Binary alloy on the two-layer bcc(110) film, with V₁, V₁′, V₂, V₂′ and V₃′

The infinite two-layer bcc(110) film consists of the integer points (x, y, z) with z = 0 or 1 and x + y + z even, with metric R² = x² + 2y² + 2z². Each site has an occupation n = 0 or 1, and H = Σ V nᵢnⱼ, counting each pair once, with couplings labelled by symmetry class. A solute atom has n = 1, and a host atom n = 0.

class | R² | example | pairs per site
1 | 3 | (0,0,0) to (1,1,0), Δz = 0 | 2
1′ | 3 | (0,0,0) to (1,0,1), Δz = ±1 | 1
2 | 4 | (0,0,0) to (0,1,1), Δz = ±1 | 1
2′ | 4 | (0,0,0) to (2,0,0), Δz = 0 | 1
3′ | 8 | (0,0,0) to (0,2,0), Δz = 0 | 1

Bound the least energy per site E₀ at each concentration θ from 0 to 1/2, for (V₁, V₁′, V₂, V₂′, V₃′) = (20, 18, 17, 13, 3), (3, 3, 2, 2, 2), (20, 3, 5, 15, 8), (3, 2, 1, 1, 1) and (4, 4, 1, 4, 3).

With spatial averages θ = ⟨n⟩ and P = ⟨nᵢnⱼ⟩, the energy per site is E = 2V₁P₁ + V₁′P₁′ + V₂P₂ + V₂′P₂′ + V₃′P₃′. An inequality that holds in every state of a small cluster can be averaged over all the cluster's symmetry images. That makes it a linear constraint on these moments in any configuration, periodic or not. Below, a, b, c, … are the values on a cluster's sites, in order, and brackets give the classes of their pairs. Coexisting domains of two structures attain the chord between their points (θ, E). Kanamori's method proves a chord to be E₀ by writing E minus the chord as a sum of nonnegative terms.

For (20, 18, 17, 13, 3), E = 40P₁ + 18P₁′ + 17P₂ + 13P₂′ + 3P₃′. A search of periodic cells suggests these structures, with moments (θ, P₁, P₁′, P₂, P₂′, P₃′):
I: the pure host; (0, 0, 0, 0, 0, 0); E = 0
II: solute atoms only where 2x + y ≡ 0 mod 5 (10-site cell); (1/5, 0, 0, 0, 0, 0); E = 0
III: solute atoms only where x + 2y ≡ 0 mod 4 (8-site cell); (1/4, 0, 0, 0, 0, 1/4); E = 3/4
IV: solute atoms only where x − z ≡ 0 mod 3 (6-site cell); (1/3, 0, 1/6, 0, 0, 1/3); E = 4
V: solute atoms only where 2x + y ≡ 0, 2 mod 5 (10-site cell); (2/5, 1/10, 1/5, 0, 0, 1/5); E = 41/5
VI: solute atoms only where x + 2y ≡ 0, 1 mod 4 (8-site cell); (1/2, 1/4, 1/4, 0, 0, 1/2); E = 16

Chord I–II is exact, as E = 40P₁ + 18P₁′ + 17P₂ + 13P₂′ + 3P₃′ ≥ 0.
On the 5-site cluster a (1,−1,0), b (0,0,0), c (2,0,0), d (1,1,0), e (1,0,1) [ab, ac, bd, cd in class 1; be, ce in 1′; ae, de in 2; bc in 2′; ad in 3′], the integer N = a+b+c+d+e has ⟨N⟩ = 5θ and ⟨N²⟩ = 5θ + 8P₁ + 4P₁′ + 4P₂ + 2P₂′ + 2P₃′, so (N−1)(N−2) ≥ 0 gives L₁ = 1 − 5θ + 4P₁ + 2P₁′ + 2P₂ + P₂′ + P₃′ ≥ 0.
Chord II–III is exact, as E − (15θ − 3) = 3L₁ + 28P₁ + 12P₁′ + 11P₂ + 10P₂′ ≥ 0.
On the tetrahedron a (0,0,0), b (2,0,0), c (1,1,0), d (1,0,1) [ac, bc in 1; ad, bd in 1′; cd in 2; ab in 2′], N = a+b+c+d has ⟨N⟩ = 4θ and ⟨N²⟩ = 4θ + 4P₁ + 4P₁′ + 2P₂ + 2P₂′, so (N−1)(N−2) ≥ 0 gives L₂ = 1 − 4θ + 2P₁ + 2P₁′ + P₂ + P₂′ ≥ 0.
Chord III–IV is exact, as E − (39θ − 9) = 3L₁ + 6L₂ + 16P₁ + 5P₂ + 4P₂′ ≥ 0.
On (0,0,0), (2,0,0), (1,1,0) [ac, bc in 1; ab in 2′], (a+b+c−1)(a+b+c−2) ≥ 0 gives L₃ = 1 − 3θ + 2P₁ + P₂′ ≥ 0.
On the tetrahedron a (0,0,0), b (1,1,0), c (1,0,1), d (0,1,1) [ab, cd in 1; ac, bd in 1′; ad, bc in 2], N = a+b+c+d has ⟨N⟩ = 4θ and ⟨N²⟩ = 4θ + 4P₁ + 4P₁′ + 4P₂, so (N−1)(N−2) ≥ 0 gives L₄ = 1 − 4θ + 2P₁ + 2P₁′ + 2P₂ ≥ 0.
Chord IV–V is exact, as E − (63θ − 17) = 3L₁ + L₂ + 8L₃ + 5L₄ + P₂′ ≥ 0.
On the sites of L₁, N = a+b+c+d+e has ⟨N⟩ = 5θ and ⟨N²⟩ = 5θ + 8P₁ + 4P₁′ + 4P₂ + 2P₂′ + 2P₃′, so (N−2)(N−3) ≥ 0 gives L₅ = 3 − 10θ + 4P₁ + 2P₁′ + 2P₂ + P₂′ + P₃′ ≥ 0.
Chord V–VI is exact, as E − (78θ − 23) = 2L₂ + 8L₃ + 4L₄ + 3L₅ + P₂ ≥ 0.

The formation energies E − 91θ are −91/5 (II), −22 (III), −79/3 (IV), −141/5 (V) and −59/2 (VI). A linear program at fixed θ also bounds E₀, starting from the range that the one-site moment leaves each term alone (Fréchet's inequalities). The table gives its bound at the θ of II, III, IV, V and VI as larger clusters are admitted, and the worst gap there, relative to the 27/4 by which VI beats a random arrangement with the same θ, which has E = 91/4.

θ | 1/5 | 1/4 | 1/3 | 2/5 | 1/2 | gap
each term alone (Fréchet) | 0 | 0 | 0 | 0 | 0 | 237%
plus L on ≤ 3 sites | 0 | 0 | 0 | 13/5 | 13/2 | 141%
plus L on ≤ 4 sites | 0 | 0 | 3 | 38/5 | 29/2 | 22%
plus L on ≤ 5 sites | 0 | 3/4 | 4 | 41/5 | 16 | 0

For (3, 3, 2, 2, 2), E = 6P₁ + 3P₁′ + 2P₂ + 2P₂′ + 2P₃′. The candidates are:
I: θ = 0, E = 0
II: θ = 1/5, E = 0
VII: solute atoms only at (0,0,0), (0,1,1), with periods (2,2,0), (2,−2,0) (8-site cell); (1/4, 0, 0, 1/8, 0, 0); E = 1/4
VIII: solute atoms only where 2x + y ≡ 0, 1 mod 6 (12-site cell); (1/3, 1/12, 0, 1/6, 0, 0); E = 5/6
IX: solute atoms only where 2x + y ≡ 0, 1 mod 5 (10-site cell); (2/5, 1/10, 0, 1/5, 1/5, 0); E = 7/5
X: solute atoms only where x − y ≡ 0, 1 mod 4 (4-site cell); (1/2, 1/4, 1/4, 1/4, 0, 0); E = 11/4

Chord I–II is exact, as E = 6P₁ + 3P₁′ + 2P₂ + 2P₂′ + 2P₃′ ≥ 0.
Chord II–VII is exact, as E − (5θ − 1) = L₁ + 2P₁ + P₁′ + P₂′ + P₃′ ≥ 0.
On the rhombus a (1,−1,0), b (0,0,0), c (2,0,0), d (1,1,0) [ab, ac, bd, cd in 1; bc in 2′; ad in 3′], N = a+b+c+d has ⟨N⟩ = 4θ and ⟨N²⟩ = 4θ + 8P₁ + 2P₂′ + 2P₃′, so (N−1)(N−2) ≥ 0 gives L₆ = 1 − 4θ + 4P₁ + P₂′ + P₃′ ≥ 0.
Chord VII–VIII is exact, as E − (7θ − 3/2) = L₁ + (1/2)L₆ + P₁′ + (1/2)P₂′ + (1/2)P₃′ ≥ 0.
Chord VIII–IX is exact, as E − ((17/2)θ − 2) = (1/2)L₁ + L₂ + (1/2)L₆ + P₃′ ≥ 0.
On (0,0,0), (2,0,0), (1,0,1) [ac, bc in 1′; ab in 2′], (a+b+c−1)(a+b+c−2) ≥ 0 gives L₇ = 1 − 3θ + 2P₁′ + P₂′ ≥ 0.
Chord IX–X is exact, as E − ((27/2)θ − 4) = L₅ + (1/2)L₆ + (1/2)L₇ + (1/2)P₃′ ≥ 0.
The formation energies E − 15θ are −3 (II), −7/2 (VII), −25/6 (VIII), −23/5 (IX) and −19/4 (X). At θ = 2/5 the linear program's bound, with Fréchet's inequalities always kept, drops from 7/5 to 6/5 without L₆. No other single L matters there.

For (20, 3, 5, 15, 8), E = 40P₁ + 3P₁′ + 5P₂ + 15P₂′ + 8P₃′. The candidates are:
I: θ = 0, E = 0
II: θ = 1/5, E = 0
XI: solute atoms only at (0,0,0), (1,0,1), with periods (2,2,0), (2,−2,0) (8-site cell); (1/4, 0, 1/8, 0, 0, 0); E = 3/8
IV: θ = 1/3, E = 19/6
V: θ = 2/5, E = 31/5
X: θ = 1/2, E = 12

Chord I–II is exact, as E = 40P₁ + 3P₁′ + 5P₂ + 15P₂′ + 8P₃′ ≥ 0.
Chord II–XI is exact, as E − ((15/2)θ − 3/2) = (3/2)L₁ + 34P₁ + 2P₂ + (27/2)P₂′ + (13/2)P₃′ ≥ 0.
Chord XI–IV is exact, as E − ((67/2)θ − 8) = (3/2)L₁ + (13/2)L₆ + 8P₁ + 2P₂ + 7P₂′ ≥ 0.
Chord IV–V is exact, as E − ((91/2)θ − 12) = (3/2)L₂ + (5/2)L₃ + 8L₆ + (7/2)P₂ + 3P₂′ ≥ 0.
On the sites of L₇, (a+b−c)(a+b−c−1) ≥ 0 gives L₈ = θ − 2P₁′ + P₂′ ≥ 0.
Chord V–X is exact, as E − (58θ − 17) = 4L₃ + (5/2)L₅ + (11/2)L₆ + L₈ + 2P₂′ ≥ 0.
The formation energies E − 71θ are −71/5 (II), −139/8 (XI), −41/2 (IV), −111/5 (V) and −47/2 (X). At θ = 1/2 the linear program's bound drops from 12 to 11 without L₃, 43/4 without L₅, 41/4 without L₆ and 23/2 without L₈. No other single L matters there.

For (3, 2, 1, 1, 1), E = 6P₁ + 2P₁′ + P₂ + P₂′ + P₃′. The candidates are:
I: θ = 0, E = 0
II: θ = 1/5, E = 0
VII: θ = 1/4, E = 1/8
XII: solute atoms only where y + z ≡ 0 mod 3 (6-site cell); (1/3, 0, 0, 1/6, 1/3, 0); E = 1/2
XIII: solute atoms only where x ≡ 0 mod 2 (4-site cell); (1/2, 0, 0, 1/2, 1/2, 1/2); E = 3/2

Chord I–II is exact, as E = 6P₁ + 2P₁′ + P₂ + P₂′ + P₃′ ≥ 0.
Chord II–VII is exact, as E − ((5/2)θ − 1/2) = (1/2)L₁ + 4P₁ + P₁′ + (1/2)P₂′ + (1/2)P₃′ ≥ 0.
Chord VII–XII is exact, as E − ((9/2)θ − 1) = (1/2)L₁ + (1/2)L₆ + 2P₁ + P₁′ ≥ 0.
Chord XII–XIII is exact, as E − (6θ − 3/2) = (1/2)L₄ + L₆ + P₁ + P₁′ ≥ 0.
The formation energies E − 11θ are −11/5 (II), −21/8 (VII), −19/6 (XII) and −4 (XIII).

For (4, 4, 1, 4, 3), E = 8P₁ + 4P₁′ + P₂ + 4P₂′ + 3P₃′. The candidates are:
I: θ = 0, E = 0
II: θ = 1/5, E = 0
VII: θ = 1/4, E = 1/8
VIII: θ = 1/3, E = 5/6
XIV: solute atoms only at (0,0,0), (−3,1,0), (1,3,0), (0,4,0), (2,6,0), (1,7,0), (0,−3,1), (−3,0,1), (1,0,1), (0,1,1), (0,5,1), (1,6,1), with periods (2,−2,0), (9,5,0) (28-site cell); (3/7, 5/28, 1/7, 1/7, 0, 0); E = 15/7
X: θ = 1/2, E = 13/4

Chord I–II is exact, as E = 8P₁ + 4P₁′ + P₂ + 4P₂′ + 3P₃′ ≥ 0.
Chord II–VII is exact, as E − ((5/2)θ − 1/2) = (1/2)L₁ + 6P₁ + 3P₁′ + (7/2)P₂′ + (5/2)P₃′ ≥ 0.
Chord VII–VIII is exact, as E − ((17/2)θ − 2) = (1/2)L₁ + (3/2)L₆ + 3P₁′ + 2P₂′ + P₃′ ≥ 0.
On a (−2,0,0), b (0,0,0), c (2,0,0), d (−1,1,0), e (1,1,0), f (0,−1,1), g (−1,0,1), k (1,0,1), l (0,1,1), add these lines, whose means follow the arrows:
  2f − 6l − 8(d + e) − 10(b + g + k) → −50θ
  4(bd + be + gl + kl) → 16P₁
  6(bg + bk) + 4(dl + el) + 2(ag + ck) → 24P₁′
  4(dg + ek) + 2bl − 2bf → 8P₂
  6gk + 4de + 3(ab + bc) → 16P₂′
  2fl → 2P₃′
  4(dk + eg) − 2(af + al + cf + cl) → 0, in a further class 3, with R² = 8
Over 2⁹ states the least sum is −14, so L₉ = 7 − 25θ + 8P₁ + 12P₁′ + 4P₂ + 8P₂′ + P₃′ ≥ 0.
Chord VIII–XIV is exact, as E − ((55/4)θ − 15/4) = (3/2)L₆ + (1/2)L₇ + (1/4)L₉ + (5/4)P₃′ ≥ 0.
Chord XIV–X is exact, as E − ((31/2)θ − 9/2) = (1/2)L₅ + (3/2)L₆ + (3/2)L₇ + (1/2)P₂′ + P₃′ ≥ 0.
The formation energies E − 20θ are −4 (II), −39/8 (VII), −35/6 (VIII), −45/7 (XIV) and −27/4 (X). At θ = 1/2 the linear program's bound drops from 13/4 to 25/8 without L₅, 3 without L₆ and 3 without L₇. No other single L matters there.

The searches whose results were kept took 0.3 s, with candidate clusters and inequalities already listed.